Ground state of 24 particles with the Yukawa repulsion exp(−r)/r on a hemisphere

24 identical classical particles lie on the part z ≥ 0 of the sphere ρ² + z² = 1 (ρ is the distance from the z axis). Each of the 276 pairs adds v = exp(−r)/r, with r the straight-line distance. Enclose the lowest energy E₀ over all configurations.

Bounds, including the cost of any other n, are rounded outwards (lower ones down, upper ones up). Gaps come from the printed bounds, and shares of the gap are rounded so that they add up.

The tangent in r² at r = 1.44 gives v ≥ 0.36526 − 0.096803r² (rounded outwards). All points lie in a ball of squared radius 1, so Σ_pairs r² ≤ 576, and E₀ ≥ 45.0. A regular 24-gon at ρ = 1 has the distances 0.261, 0.518, 0.765, 1, 1.218, 1.414, 1.587, 1.732, 1.848, 1.932, 1.983, 2. Unrounded, they give v = 2.95, 1.15, 0.608, 0.368, 0.243, 0.172, 0.129, 0.102, 0.0853, 0.0750, 0.0694, 0.0677, so E₀ ≤ 143.7.

The best of 600 numerical descents (point group Cs), with its particles grouped by place on the meridian, and with distances and energies from the unrounded positions:
particles | ρ | z | azimuths φ (°) | nearest r | Σv within
3 | 0.366 | 0.931 | 61 180 299 | 0.62 to 0.63 | 2.514
8 | 0.79 to 0.84 | 0.54 to 0.62 | 0 44 91 135 180 225 269 316 | 0.6 to 0.61 | 10.626
13 | 1 | 0 | 0 27 56 83 111 138 166 194 222 249 277 304 333 | 0.474 | 28.452
Pairs between rows add 11.700 (1 with 2), 7.271 (1 with 3), 30.879 (2 with 3). The total, verified and rounded up, gives E₀ ≤ 91.442.

Let K(x, x′) = Σ_m K_m(s, s′) cos m(φ − φ′), s being the place on the meridian. If each K_m is a positive semidefinite form in a few functions of s, then Σ_ij K, with i = j included, is a sum of squares. Subtracting it and sharing the one-body terms among the pairs gives E₀ ≥ 276 min [v − 2K(x, x′) + W(x) + W(x′)] with W = −K(x, x)/23. With functions adapted to the trial configuration above, a semidefinite program picks K at sampled positions, and the minimum is then bounded rigorously on small cells that cover all positions. Its dual, the relaxed optimum, is a pair distribution that no configuration need have. The table gives its (uncertified) particle count and mean z in zones cut midway between the rows above. Gaps are relative to 24a|v′(a)| = 46.2, with a = 0.476 the median nearest distance.
functions for m = 0, 1, … | relaxed optimum | lower bound | gap | seconds
4 2 2 1 | 3.67 at 0.87, 2.03 at 0.71, 18.3 at ≈0 | 73.9 | 38% | 4.6
5 3 3 2 2 1 | 1.54 at 0.95, 6.49 at 0.69, 15.97 at ≈0 | 85.04 | 14% | 7.2
7 5 4 4 3 3 2 2 1 | 3.01 at 0.92, 7.04 at 0.6, 13.95 at ≈0 | 90.35 | 2.4% | 5.9
9 7 7 6 6 5 4 4 3 3 2 2 1 | 3 at 0.93, 7.83 at 0.58, 13.17 at ≈0 | 91.395 | 0.10% | 11
11 10 9 9 8 8 7 7 6 5 5 4 4 3 3 2 2 1 1 | 3 at 0.93, 7.86 at 0.58, 13.14 at ≈0 | 91.409 | 0.071% | 16

A harmonic costs nothing on a thin ring where its own sum vanishes. On the trial's largest row, the unrounded angles give Σ_ij cos m(φ − φ′) = 4×10⁻⁸, 2×10⁻⁵, 0.01, 1×10⁻⁹, 0.02, 5×10⁻⁶, 2×10⁻⁷, 0.04, 3×10⁻⁸, 0.07, 0.0002, 3×10⁻⁶, 168.54, 1×10⁻⁵ for m = 1 to 14. Of the best kernel's gap of 0.033 (with shares from unrounded values), 18% is the trial's Σ_ij K, led by m = 0 (11%). Passing from sampled positions to whole cells loses 67%, and the rest is pairs above the minimum.

The number n of particles with z > cos(13π/32) ≈ 0.29 is 11 in the trial and 10.86 in the best kernel's relaxed optimum. Once n is fixed, pairs with two, one or no particles there can have separate minima. For n = 11 a new kernel gives 55 × 0.337268 + 143 × 0.331226 + 78 × 0.326983 ≥ 91.419. One more kernel is made for n = 0 to 10 together and one for n = 12 to 24 together (76 s in all), and each n takes the best bound from any kernel, the earlier ones included:
n | E, at least
0 to 8 | 92.645
9 | 92.159
10 | 91.638
11 | 91.419
12 | 91.817
13 | 92.432
14 to 24 | 93.061
Every ground state thus has n = 11, and any other n costs at least 0.19 more. In all, 91.419 ≤ E₀ ≤ 91.442, a gap of 0.050% against the tangent's 101%.